An electron around a charged core in a spherical shell with a Robin wall: local-energy bounds

In effective atomic units, H = −½∇² − 1/r⁴ − 1/r acts in the 3D continuum region 1 < r < 2, with ∂ψ/∂r = −½ψ at r = 1 and ψ = 0 at r = 2. The core's polarizability is 2. Bound E, the lowest level with ℓ = 1, from both sides. Levels are counted within that sector.

Bounds, including intermediate ones, are rounded outwards (lower ones down, upper ones up). Gaps and shortfalls come from the printed numbers.

Since −1/r⁴ − 1/r ≥ −2, and the lowest level without it is at least 2.301, E ≥ 0.3010.

Put r = 1 + x and write the radial function as f(x)/r. On 0 < x < 1,
  Hf = [−(1 + 4x + 6x² + 4x³ + x⁴)f″ − (2 + 2x + 4x² + 2x³)f]/(2 + 8x + 12x² + 8x³ + 2x⁴).
The boundary conditions are f′(0) = ½f(0) and f(1) = 0. If f > 0 inside, E lies between the extremes of the local energy e = Hf/f (Barta). For e to stay finite, f needs f″(1) = 0.

Degree 3 allows:
  f = (1 − x)(4 + 6x − 3x²) = 4 + 2x − 9x² + 3x³,
  f′ = 2 − 18x + 9x²,
  f″ = −18 + 18x,
  (2 + 8x + 12x² + 8x³ + 2x⁴)·Hf = 10 + 42x + 34x² − 40x³ − 28x⁴ − 12x⁵ − 6x⁶,
  e = (5 + 26x + 43x² + 23x³ + 9x⁴ + 3x⁵)/(4 + 22x + 45x² + 40x³ + 10x⁴ − 6x⁵ − 3x⁶).
Expand both polynomials in x^j(1 − x)^(6 − j):
j | numerator | denominator | ratio
0 | 5 | 4 | 1.250
1 | 56 | 46 | 1.217
2 | 248 | 215 | 1.153
3 | 555 | 520 | 1.067
4 | 671 | 680 | 0.987
5 | 422 | 448 | 0.942
6 | 109 | 112 | 0.973
The denominators are positive, so f has no other zero and e is a weighted mean of the ratios. Rows 5 and 0, rounded outwards, prove 0.941 ≤ E ≤ 1.250.

Degree 9 does better:
  f = (1 − x)(930 + 1395x − 566x² + 37x³ − 287x⁴ + 250x⁵ − 109x⁶ + 30x⁷ − 4x⁸) = 930 + 465x − 1961x² + 603x³ − 324x⁴ + 537x⁵ − 359x⁶ + 139x⁷ − 34x⁸ + 4x⁹,
  f′ = 465 − 3922x + 1809x² − 1296x³ + 2685x⁴ − 2154x⁵ + 973x⁶ − 272x⁷ + 36x⁸,
  f″ = −3922 + 3618x − 3888x² + 10740x³ − 10770x⁴ + 5838x⁵ − 1904x⁶ + 288x⁷,
  (2 + 8x + 12x² + 8x³ + 2x⁴)·Hf = 2062 + 9280x + 12220x² − 2212x³ − 13056x⁴ − 14180x⁵ + 3834x⁶ + 3580x⁷ − 2158x⁸ + 272x⁹ + 602x¹⁰ − 236x¹¹ − 8x¹²,
  e = (1031 + 5671x + 11781x² + 10675x³ + 4147x⁴ − 2943x⁵ − 1026x⁶ + 764x⁷ − 315x⁸ − 179x⁹ + 122x¹⁰ + 4x¹¹)/(930 + 5115x + 10594x² + 9863x³ + 2975x⁴ − 1545x⁵ − 1249x⁶ − 17x⁷ + 175x⁸ − 22x⁹ − 13x¹⁰ + 14x¹¹ − 4x¹²).
Expand both polynomials in x^j(1 − x)^(12 − j):
j | numerator | denominator | ratio
0 | 1031 | 930 | 1.108602
1 | 18043 | 16275 | 1.108633
2 | 142208 | 128239 | 1.108929
3 | 667210 | 601728 | 1.108823
4 | 2076427 | 1872797 | 1.108730
5 | 4516235 | 4073113 | 1.108792
6 | 7037845 | 6346918 | 1.108860
7 | 7915453 | 7138760 | 1.108799
8 | 6376235 | 5751308 | 1.108658
9 | 3587863 | 3236400 | 1.108597
10 | 1338654 | 1207424 | 1.108686
11 | 297328 | 268160 | 1.108771
12 | 29732 | 26816 | 1.108741
Rows 9 and 2, rounded outwards, prove 1.108596 ≤ E ≤ 1.108930. Subdivision sharpens that to 1.108602 ≤ E ≤ 1.108800, with e least at x = 0.

The next level in the sector is Δ ≈ 9.97 higher. Polynomials fitted to flatten e about a numerical solution's energy, checked exactly, give:
degree | lower | upper | gap/Δ | seconds
5 | 1.082 | 1.127 | 0.0045 | 0.008
7 | 1.1081 | 1.1094 | 1.3e-4 | 0.01
9 | 1.108740 | 1.108767 | 2.7e-6 | 0.02
11 | 1.1087500 | 1.1087562 | 6.2e-7 | 0.02

At E ≈ 1.109 the eigenfunction's series begins 1 + 0.5x − 2.11x² + 0.649x³ − 0.342x⁴ + 0.531x⁵, and f/930 begins 1 + 0.5x − 2.11x² + 0.648x³ − 0.348x⁴ + 0.577x⁵. The printed f of degree 9 has ⟨r⟩ ≈ 1.312, against 1.312 for the eigenfunction (both uncertified). Its bounds are 2.0e-5 Δ apart, while its mean energy agrees with E to 1e-8 Δ. The comparison bound falls short of the best upper bound by 0.081 Δ (potential's minimum).

Local-energy bounds on the lowest level at four values of ℓ:
ℓ | lower | upper
0 | 0.4821 | 0.4822
1 | 1.1087 | 1.1088
2 | 2.3433 | 2.3434
3 | 4.1476 | 4.1477
So E lies above the lowest level of ℓ = 0, and below every level of ℓ = 2 and 3.